Which operators carry a lower bound: one C–C σ bond and one unpaired electron of the radical cation of vinyllithium with its C2–C3 bond stretched to 2.05 Å

C₂H₃Li⁺, the radical cation of vinyllithium (SMILES [Li]C=C, with its heavy atoms numbered from the left), with its C2–C3 bond stretched from 1.29 to 2.05 Å. We keep 3 electrons in 3 localized ROHF/6-31G orbitals of the doublet, and freeze the other 14. Filled in the mean field: 1 = σ(C2–C3). Half filled: 2 = sp(C2). Empty: 3 = σ*(C2–C3).

Let a_p and b_p remove an up and a down electron from orbital p, and E_pq = a_p†a_q + b_p†b_q. Then H = Σ h_pq E_pq + ½ Σ (pq|rs) (E_pq E_rs − δ_qr E_ps) is defined by these rounded integrals, with h_pq = h_qp and (pq|rs) = (qp|rs) = (rs|pq). Any others are set to zero. That can drop small repulsion integrals, apart from their mean field, which we add to h. With that and the rounding, this H is only a model of the active space. Energies are in millihartree.
h11 = −1605, h22 = −1380, h33 = −1226, h12 = −41, h13 = −95, h23 = −23
(11|11) = 516, (11|22) = 389, (11|33) = 510, (22|22) = 519, (22|33) = 429, (33|33) = 557
(12|12) = 48, (13|13) = 139, (23|23) = 45
(11|12) = −19, (11|13) = 2, (11|23) = 38, (22|12) = 60, (22|13) = 88, (22|23) = −35, (33|12) = −16, (33|13) = 33, (33|23) = 11
(12|13) = 52, (12|23) = −9, (13|23) = −44

E₀ is the lowest energy of this finite-basis H for 3 electrons with total spin 1/2. ⟨H⟩ is linear in the moments γ_pq = ⟨E_pq⟩ and Γ(pq|rs) = ⟨E_pq E_rs⟩ − δ_qr γ_ps, the spin-free one- and two-electron reduced density matrices (RDMs). As H is real, we can take the state to be real, with γ_pq = γ_qp and Γ(pq|rs) = Γ(rs|pq) = Γ(qp|sr). Minimizing ⟨H⟩ over all values of the moments that meet a chosen set of necessary conditions is a semidefinite program, and gives a lower bound (the variational 2-RDM method, or bootstrap).

Our operators are the excitations E_pq, the triplet excitations M_pq = √6 b_p†a_q, the singlet pairs S_pq = b_q a_p + b_p a_q, the triplet pairs T_pq = √6 a_q a_p, the hole pairs S† and T†, and c_p = √2 a_p and c†. The square roots only clear fractions. Averaging a state over all directions of its spin leaves γ and Γ unchanged, so we always do so, for trial states too. Then γ and Γ determine the averages of our operators' products. Normal ordering gives
⟨M_pq†M_rs⟩ = 3δ_pr γ_qs − Γ(qp|rs) − 2Γ(qs|rp)
⟨S_pq†S_rs⟩ = Γ(pr|qs) + Γ(ps|qr)
For holes, add 2δ_pq w_rs + 2δ_rs w_pq − δ_ps w_rq − δ_rq w_ps to each Γ(pq|rs), where w = δ − γ.

The N-representability conditions that we impose are:
- Sum rules, two for the number of electrons and one for the total spin: R = Σ γ_pp − 3, R_pq = Σ_r Γ(pq|rr) − 2γ_pq and V = Σ Γ(pq|qp) are zero.
- Box bounds: 0 ≤ γ_pp ≤ 2, 0 ≤ Γ(pp|qq) ≤ 4, and any other γ is within ±1 and Γ within ±2.
- ⟨A†A⟩ ≥ 0 for each single operator A above.
- The square O†O has ⟨O†O⟩ ≥ 0 for every real combination O of the operators in a chosen basis, so that their moment matrix ⟨A†B⟩ is positive semidefinite. It has a block for each type of operator, and the constant 1 counts as type E. Complete blocks give the P (S, T), Q (S†, T†) and G (E, M) conditions.

This H is small enough to diagonalize, so we do that first. To make a trial state, we take the main kets of the exact lowest state, and optimize and round their amplitudes. This trial state, which we don't normalize, gives an upper bound. In its kets, pq creates the singlet pair a_p†b_q† + a_q†b_p†, pp creates a_p†b_p†, and a lone p creates a_p†.
ψ = 200|11 2⟩ − 32|33 2⟩ + 17|22 3⟩ − 13|33 1⟩ − 6|11 3⟩ + 2|13 2⟩ + 2|22 1⟩
Its energy is U ≈ −3373.717, and its correlation energy, counted from its first ket, is 30. The orbitals hold 1.93, 1.00 and 0.07 electrons. By the gap we mean U minus the lower bound, and by a gain or loss a rise or fall of the lower bound. We also use E₀ to judge our progress and decide when to stop.

We start with all 43 operators in the basis. The bound is then −3373.981, and the gap is 0.264. Adding the T1 and T2 conditions as well, ⟨O†O + OO†⟩ ≥ 0 for every cubic O, would leave 0.021. The question is which of our operators the bound needs, if we let the gap grow to a limit of about 9.0. Choices are made before rounding, and ties or very near ties are broken arbitrarily. Gains, losses and computed bounds follow from the rounded gaps, so a very small gain or loss shows as zero. Moments, matrix entries, weights and other diagnostics are each rounded from unrounded values, so they can disagree in the last digits, or show as zero when small. Numbers are computed in floating point unless they are called proved. Proved bounds are rounded outwards, and the windows between them come from the printed numbers, as do percentages. By the minimizer we mean the optimal moments, taken near their analytic centre if they aren't unique.

Leaving aside the smallest blocks:
block | operators | gap without it | gap with no other block
E | 10 | 0.269 | 29.80
M | 9 | 1.427 | 74.6
S | 6 | 2.779 | 428
S† | 6 | 3.30 | 287.6
T | 3 | 0.265 | 2362
T† | 3 | 0.264 | 2169

The dual solution is a certificate: it writes ⟨H⟩ as the bound plus nonnegative terms, such as weighted squares. A term's slack is its value in ψ, so the slacks add up to the gap and show where the bound, or ψ, falls short. In a tight certificate, an operator's square can therefore have a large weight only if the operator nearly annihilates ψ. A certificate's split into squares isn't unique, so squares that we quote in different places can come from different splits.

These are some of the certificate's main squares:
weight | operator | slack
96 | S13 − 0.33 S23 − 0.19 S33 − 0.07 S22 + … | 0.001
90 | M13 − 0.25 M33 − 0.24 M11 − 0.17 M31 + … | 0.16
84 | E13 − 0.7 E11 − 0.69 E33 + 1.38 + … | 0.02
82 | S13† + 0.49 S12† − 0.4 S11† − 0.08 S23† + … | 0.01
31 | S22† + 0.71 S12† + 0.31 S11† + … | 0.02
22 | S23 − 0.9 S22 − 0.35 S33 + 0.03 S12 + … | 0.003
Since S13 takes an electron from the nearly empty σ*(C2–C3), it nearly annihilates ψ, and its square averages to only 0.0053 there.
To see why M13 and M31 go together, note that M13|33 2⟩ = −M31|11 2⟩. These kets have amplitudes −32 and 200 in ψ, so they cancel in M13 − 0.16 M31. Its square averages to 0.033 in ψ, against 0.18 for M13 alone.
The sum E11 + E33 counts the electrons in σ(C2–C3) and σ*(C2–C3) together, and that number fluctuates much less than its parts: its variance is 0.012 in ψ, against 0.13 for E11 alone.

Losses from leaving out sum rules instead: the R_pp → 0.170; the other R_pq → 0.000; the spin rules → 0.082; all but R → 0.370.

We first remove the whole of blocks E, T, T†, c and c†, which leaves a gap of 0.273. From here we remove one operator at a time. Removing an operator is like adding an infinite ε to its diagonal entry in the moment matrix. As ε grows, the bound falls at the rate Z, the operator's diagonal entry in the certificate's Gram matrix. But Z shrinks as other operators take over, at first over the range r = −Z/(dZ/dε). So Zr is a rough guide to the loss. It is usually too low, and far too low if the others can't take over fully. One extra solve gives Z and r for every operator, from the interior-point solver's Hessian on the central path at a barrier weight of gap/200. The first time, we try every removal by solving again. After that we try the four with the least Zr, five at random, and those that lost least when last tried. We take the one that loses least, and the tables show it with a random sample of the others that we tried.

With 21 operators left, the gap is 0.273. We try 21 removals, and show 6.
operator | Z | r | Zr | loss
M12 | 2.5 | 0.075 | 0.19 | 0.390
M22 | 0.015 | 4.1 | 0.062 | 0.178
S12 | 1.1 | 0.31 | 0.34 | 0.953
S23 | 40 | 0.079 | 3.2 | 3.98
S12† | 44 | 0.085 | 3.7 | 7.52
S33† | 1.2 | 0.25 | 0.30 | 3.40
We remove M22, which flips the spin in sp(C2).

With 20 operators left, the gap is 0.451. We try 9 removals, and show 7.
operator | Z | r | Zr | loss
M11 | 4.5 | 0.0060 | 0.027 | 0.055
M23 | 1.6 | 0.10 | 0.16 | 0.327
M33 | 3.7 | 0.017 | 0.063 | 0.087
S11 | 0.62 | 1.0 | 0.62 | 2.75
S11† | 23 | 0.0092 | 0.21 | 10.60
S13† | 124 | 0.0064 | 0.79 | 0.953
S23† | 0.71 | 0.23 | 0.16 | 0.932
We remove M11, which flips the spin in σ(C2–C3). That makes M31 matter more: its loss rises from 0.700 to 1.054.
The new minimizer has Γ(11|12) = −0.017 (−0.009 in ψ; coefficient −38 in ⟨H⟩, counting every term with this moment) and γ13 = 0.0184 (0.0151 in ψ; coefficient −190 in ⟨H⟩). For A = M11, B = M12, C = M13 and D = M31,
⟨A†A⟩ = 3γ11 − 3Γ(11|11) = 0
⟨A†B⟩ = 3γ12 − 3Γ(11|12) = 0.0098, ⟨B†B⟩ = 3γ22 − 2Γ(11|22) − Γ(12|21) = 0.107
⟨A†C⟩ = 3γ13 − 3Γ(11|13) = −0.0005, ⟨B†C⟩ = 3γ23 − 2Γ(11|23) − Γ(12|31) = 0.035, ⟨C†C⟩ = 3γ33 − 2Γ(11|33) − Γ(13|31) = 0.192
⟨A†D⟩ = −3Γ(11|13) = −0.056, ⟨B†D⟩ = −3Γ(12|13) = 0.28, ⟨C†D⟩ = −3Γ(13|13) = 0.93, ⟨D†D⟩ = 3γ11 − 2Γ(11|33) − Γ(13|31) = 5.78
So O = A − 0.2B − 0.2C + 0.05D has ⟨O†O⟩ = −0.0043, against 0.0055 in ψ.

With 19 operators left, the gap is 0.506. We try 8 removals, and show 5.
operator | Z | r | Zr | loss
M12 | 2.0 | 0.10 | 0.20 | 0.386
M23 | 2.2 | 0.11 | 0.24 | 0.485
M32 | 0.65 | 4.3 | 2.8 | 0.771
M33 | 4.4 | 0.030 | 0.13 | 0.127
S33 | 10 | 0.020 | 0.20 | 5.82
We remove M33, which flips the spin in σ*(C2–C3). That makes S11† matter more: its loss rises from 57.3 to 86.0.
The new minimizer has γ33 = 0.061 (0.065 in ψ), Γ(23|33) = 0.019 (0.014 in ψ; coefficient 22 in ⟨H⟩), Γ(33|33) = 0.061 (0.057 in ψ), Γ(22|33) = 0.061 and Γ(23|32) = −0.03. For O = M33 + 0.5 M23,
⟨O†O⟩ = [3γ33 − 3Γ(33|33)] + 0.25[3γ33 − 2Γ(22|33) − Γ(23|32)] − 3Γ(23|33) = 0.000 + 0.023 − 0.057 = −0.034, against 0.0082 in ψ.

With 18 operators left, the gap is 0.633. We try 13 removals, and show 6.
operator | Z | r | Zr | loss
M12 | 1.7 | 0.17 | 0.29 | 0.401
M13 | 118 | 0.42 | 50 | 1.950
M23 | 1.9 | 0.10 | 0.19 | 0.372
S12 | 0.55 | 1.6 | 0.88 | 1.426
S13 | 144 | 0.014 | 2.0 | 36.9
S23 | 42 | 0.34 | 14 | 24.06
We remove M23, which moves an electron from σ*(C2–C3) to sp(C2) and flips its spin.

With 17 operators left, the gap is 1.005. We try 8 removals, and show 7.
operator | Z | r | Zr | loss
M12 | 2.8 | 0.084 | 0.24 | 0.407
M13 | 112 | 0.18 | 20 | 1.578
S11 | 0.60 | 0.79 | 0.47 | 4.42
S12 | 0.62 | 0.59 | 0.37 | 1.313
S33 | 13 | 0.017 | 0.22 | 44.8
S23† | 0.80 | 0.64 | 0.51 | 1.574
S33† | 0.78 | 1.2 | 0.94 | 5.31
We remove M12, which moves an electron from sp(C2) to σ(C2–C3) and flips its spin.

With 16 operators left, the gap is 1.412. We try 11 removals, and show 8.
operator | Z | r | Zr | loss
M13 | 98 | 0.10 | 10 | 1.171
M31 | 2.4 | 2.8 | 6.7 | 1.171
S12 | 0.92 | 1.0 | 0.92 | 2.17
S22 | 24 | 0.034 | 0.82 | 17.92
S33 | 21 | 0.026 | 0.55 | 78.5
S11† | 44 | 0.055 | 2.4 | 168.2
S13† | 77 | 0.0058 | 0.45 | 184.3
S22† | 31 | 0.038 | 1.2 | 40.5
We remove M13, which moves an electron from σ*(C2–C3) to σ(C2–C3) and flips its spin.
The new minimizer has Γ(13|23) = 0.10 (0.06 in ψ; coefficient −88 in ⟨H⟩) and Γ(13|13) = −0.327 (−0.308 in ψ; coefficient 139 in ⟨H⟩). For A = M13, B = M31, C = M21 and D = M32,
⟨A†A⟩ = 3γ33 − 2Γ(11|33) − Γ(13|31) = 0.202
⟨A†B⟩ = −3Γ(13|13) = 0.981, ⟨B†B⟩ = 3γ11 − 2Γ(11|33) − Γ(13|31) = 5.76
⟨A†C⟩ = −3Γ(12|13) = 0.327, ⟨B†C⟩ = −2Γ(11|23) − Γ(12|31) = 0.25, ⟨C†C⟩ = 3γ11 − 2Γ(11|22) − Γ(12|21) = 2.90
⟨A†D⟩ = −3Γ(13|23) = −0.312, ⟨B†D⟩ = 3γ12 − 2Γ(12|33) − Γ(13|32) = −0.26, ⟨C†D⟩ = −3Γ(12|32) = −0.02, ⟨D†D⟩ = 3γ22 − 2Γ(22|33) − Γ(23|32) = 2.92
So O = A − 0.16B − 0.1C + 0.1D has ⟨O†O⟩ = −0.017, against 0.0050 in ψ.

Next we remove these, with the gap after each: M21 → 2.583; M31 → 2.583; M32 → 2.583.

Every removal that we try now would take the gap past our limit, so we stop. A check of all the removals shows that the cheapest, of S12, would raise it to 15.82. We end with these 12 operators, for which the bound is −3376.300 and the gap is 2.583:
Complete blocks: S, S†

Losses don't add. Two operators that can stand in for each other lose more together than the sum, and two that need each other lose less. We try a random 40 of the 54 pairs that share an orbital or a block. These are the three that lose most relative to the sum, the two that lose least, and three more at random:
A | B | without A | without B | without both
S11 | S11† | 17.83 | 186.6 | 1121
S12 | S12† | 13.24 | 92.7 | 751
S13 | S33 | 115.3 | 86.9 | 180.8
S13 | S11† | 115.3 | 186.6 | 496
S13 | S12† | 115.3 | 92.7 | 493
S23 | S23† | 48.5 | 17.17 | 601
S11† | S22† | 186.6 | 39.3 | 214.2
S12† | S33† | 92.7 | 14.25 | 120.6

For comparison, a greedy search upwards from an empty basis picks these, with the gap after each: S12† and S22† → 1982; S11†, S13† and S33† → 757; S23† → 287.6; T12†, T13† and T23† → 87.7; S22 and S23 → 59.2; S13 → 39.5.

For a proof in whole numbers, we take the conditions that we chose, and leave out operators or split blocks wherever that loses little. We then search for whole numbers near their sum-of-squares certificate for 4⟨H⟩, by lattice reduction and simulated annealing. Each Gram matrix Z below is given by its lower triangle. It is positive semidefinite, since in Gaussian elimination every pivot is positive, and so Σ Z_AB ⟨A†B⟩ ≥ 0.

S33: 385
S13: −100 313
S23: 36 −142 163
S22: 42 −18 −42 51
S12: −70 32 −14 −4 14
S11: 67 −31 20 3 −13 13
Pivots: 385, 287, 98, 22, 0.05, 0.008

S11†: 442
S13†: −159 243
S12†: −81 176 178
S22†: 45 0 68 114
S23†: 84 −34 −22 0 17
S33†: 72 −28 −18 3 14 12
Pivots: 442, 186, 47, 22, 0.18, 0.03

Single squares, with |O|² = O†O: 171|M33|² + 178|M11|²
Sum rules: −3453 R + 656 R11 + 224 R12 + 776 R13 + 708 R22 − 112 R23 + 828 R33
Subtract the averages of all these from 4⟨H⟩. For example, these coefficients of 4⟨H⟩ split as follows:
Γ(11|23): 304 = 64 (S) + 352 (S†) − 112 (sum rules)
Γ(12|13): 416 = 80 (S) + 336 (S†)
Γ(12|21): 192 = 14 (S) + 178 (S†)
Γ(13|13): 556 = 268 (S) + 288 (S†)
Γ(13|22): 704 = −28 (S) − 44 (S†) + 776 (sum rules)
Γ(13|23): −352 = −280 (S) − 72 (S†)
The remainder is −13507 + 5Γ(33|33), which by the box bounds is at least −13507.
So E₀ ≥ −13507/4. The computed bound was −3376.300, so this shorter proof gives up 0.450.

With the trial state, we have proved −3376.75 ≤ E₀ ≤ −3373.71, a window of 3.04, or 10% of ψ's correlation energy. Our earlier diagonalization gave E₀ ≈ −3373.74, so the lower bound is off by 3.01 and the upper by 0.03.